A particle in a convex heptagon

The vertices are A(2, 0), B(5, 0), C(7, 1), D(4, 3), E(3, 3), F(0, 2) and G(0, 1). Bound the lowest eigenvalue λ of the continuum −∇² with hard walls.

Bounds are rounded outwards (lower ones down, upper ones up), and mean energies are rounded up. Gaps and errors come from the printed bounds.

Each side has a linear function d that vanishes on it, and a point's distance from it is d/|∇d|.

side | function | length | value at (3, 3/2) | length/distance
AB | d₁ = y | 3 | 3/2 | 2
BC | d₂ = 2y + 5 − x | √5 | 5 | 1
CD | d₃ = 17 − 2x − 3y | √13 | 13/2 | 2
DE | d₄ = 3 − y | 1 | 3/2 | 2/3
EF | d₅ = x + 6 − 3y | √10 | 9/2 | 20/9
FG | d₆ = x | 1 | 3 | 1/3
GA | d₇ = x + 2y − 2 | √5 | 4 | 5/4

The area is S = 14.5, the perimeter P = 16.240, and the last column adds up to Q = 9.4722. As d₁ + d₄ = 3, the inradius is R ≤ 3/(1 + 1) ≤ 1.500. With j = 2.4048255… the first zero of J₀, the classical inequalities for convex regions give:

name | inequality | bound
Hersch | λ ≥ (π/2R)² | 1.096
Makai | λ ≥ (πP/4S)² | 0.7737
Faber–Krahn | λ ≥ πj²/S | 1.252
Pólya–Szegő | λ ≤ j²Q/2S | 1.889
Pólya | λ ≤ (πP/2S)² | 3.096

Next, |∇ψ|² = (7/9)(∂yψ)² + (1/27)(3∂xψ − 2∂yψ)² + (2/27)(3∂xψ + ∂yψ)². The longest chords in these directions are 3×(0, 1) (between E and (3, 0)), (11/9)×(3, −2) (between B and (4/3, 22/9)) and (14/9)×(3, 1) (between G and (14/3, 23/9)). On a chord t×v, the squared derivative along v costs at least π²/t², so λ ≥ π²(7/81 + 3/121 + 3/98) ≥ 1.399.

Barta's bound is the infimum of −∇²φ/φ for a positive φ. With φ = d₁^0.5 d₂^0.5 d₃^0.7 d₄^0.1 d₅^0.7 d₆^0.6 d₇^0.5 that ratio is

0.25/d₁² + 1.25/d₂² + 2.73/d₃² + 0.09/d₄² + 2.1/d₅² + 0.24/d₆² + 1.25/d₇² − 1/(d₁d₂) + 2.1/(d₁d₃) + 0.1/(d₁d₄) + 2.1/(d₁d₅) − 1/(d₁d₇) + 2.8/(d₂d₃) + 0.2/(d₂d₄) + 4.9/(d₂d₅) + 0.6/(d₂d₆) − 1.5/(d₂d₇) − 0.42/(d₃d₄) − 6.86/(d₃d₅) + 1.68/(d₃d₆) + 5.6/(d₃d₇) − 0.42/(d₄d₅) + 0.2/(d₄d₇) − 0.84/(d₅d₆) + 3.5/(d₅d₇) − 0.6/(d₆d₇).

Exact Bernstein coefficients on 19 triangles show it to be at least 1.11. At (3.1, 1.4), where d = (1.4, 4.7, 6.6, 1.6, 4.9, 3.1, 3.9), it is 1.113. This bound is below Faber–Krahn's.

Crouzeix–Raviart elements prove λ₂ ≥ 2.90, so Temple's bound is mean − variance/(2.90 − mean). The trial states are d₁d₂d₃d₄d₅d₆d₇ times a polynomial. The mean energy and variance below belong to the polynomial that is best for Temple, and Rayleigh's upper bound has its own.

degree | terms | mean | variance | Temple | Rayleigh | gap/Rayleigh | time
0 | 1 | 1.992 | 3.58 | no bound | 1.992 | – | 7 ms
1 | 3 | 1.852 | 2.88 | no bound | 1.852 | – | 8 ms
2 | 6 | 1.742 | 2.23 | no bound | 1.713 | – | 10 ms
4 | 15 | 1.736 | 1.608 | 0.354 | 1.674 | 79% | 20 ms
6 | 28 | 1.731 | 1.30 | 0.618 | 1.662 | 63% | 30 ms
8 | 45 | 1.718 | 1.112 | 0.777 | 1.6566 | 53% | 50 ms

Lehmann–Goerisch with 966 quintic finite-element functions gives 1.652729 ≤ λ ≤ 1.652731. Measured from the latter, Temple's error at degree 8 is about 230 times Rayleigh's. At E, with 161.6°, ψ grows as r^1.11, but these polynomials as r².